The lowest S° level of four bosons on a centre of charge 16, from its neighbours in Z

Four identical spinless bosons of unit mass and charge −1 move around a fixed charge Z = 16. In the continuum and in atomic units, H = Σᵢ(pᵢ²/2 − 16/rᵢ) + Σᵢ<ⱼ 1/rᵢⱼ. The sector S° has L = 0 and odd parity, with multiplets at E₁ ≤ E₂ ≤ …. Separate calculations give lower bounds on E₁ for two other values of the attracting charge Z, and for each a trial state with kinetic energy at most T, ⟨Σ1/rᵢ⟩ at least A and repulsion at most B:
Z | E₁ ≥ | T | A | B
10 | −65.6040 | 65.5929 | 13.6283 | 5.0980
18 | −220.2047 | 220.1744 | 25.0170 | 9.9584
What do these prove about E₁ at Z = 16, with no new integrals?

Bounds are rounded outwards (lower ones down, upper ones up), with square roots rounded up, and E₁/Z² and the level without repulsion down. Gaps come from the printed bounds.

E₁ is a minimum over states, so each row gives an upper bound T − 16A + B. Shrinking all lengths by s makes that s²T − s(16A − B), whose least value is −(16A − B)²/(4T).
From Z = 10: 16A − B = 212.9548, so E₁ ≤ −147.3619 as it stands, and E₁ ≤ −172.8454 at s ≈ 1.6233.
From Z = 18: 16A − B = 390.3136, so E₁ ≤ −170.1392 as it stands, and E₁ ≤ −172.9818 at s ≈ 0.8864.

Without repulsion the sector begins with 1s2p3p4p and 1s2p3d4d at −182.2223, so E₁ ≥ −(205/288)Z² ≥ −182.2223. Gaps below are measured from −172.9818, relative to the 9.2405 between these two.

1. In lengths 1/Z, H/Z² has a unit attracting charge and a positive repulsion of strength 1/Z. So E₁/Z² can only rise as Z falls, and E₁ ≥ (8/9)² × (−220.2047) ≥ −173.9889, a gap of 11%.
2. A minimum of linear functions of Z is concave, and lies above its chords. As 16 = (1/4)·10 + (3/4)·18, E₁ ≥ (1/4)(−65.6040) + (3/4)(−220.2047) ≥ −181.5546, a gap of 93%. Even −(205/288)Z² alone would lose (205/288) × 6 × 2 = 8.54 to this chord, against the 8.57 lost here.
3. Likewise E₁/Z² is concave in 1/Z. As 1/16 = (5/32)/10 + (27/32)/18, E₁ ≥ 256[(5/32)(−0.6560400) + (27/32)(−0.6796442)] ≥ −173.0448, a gap of 0.68%.
4. By the dilation above, √(−E₁) is a maximum of the linear functions (ZA − B)/(2√T), so it's convex in Z. Then √(−E₁) ≤ (1/4) × 8.099630 + (3/4) × 14.839296, and E₁ ≥ −173.0378, a gap of 0.61%.
5. Its slope never exceeds the limit √(205/288), so Z = 10 alone gives √(−E₁) ≤ 8.099630 + 6 × 0.843686, and E₁ ≥ −173.2316, a gap of 2.7%.

Thus −173.0378 ≤ E₁ ≤ −172.9818, by step 4. Uncertified, an interpolation of separate variational energies at Z = 4, 6, 10 and 18 gives E₁ ≈ −172.9875, and step 4 with those energies as inputs gives −173.0131. So of the gap of 0.0560, about 0.0057 is in the borrowed trial state, 0.0256 in the chord and 0.0247 in the given lower bounds.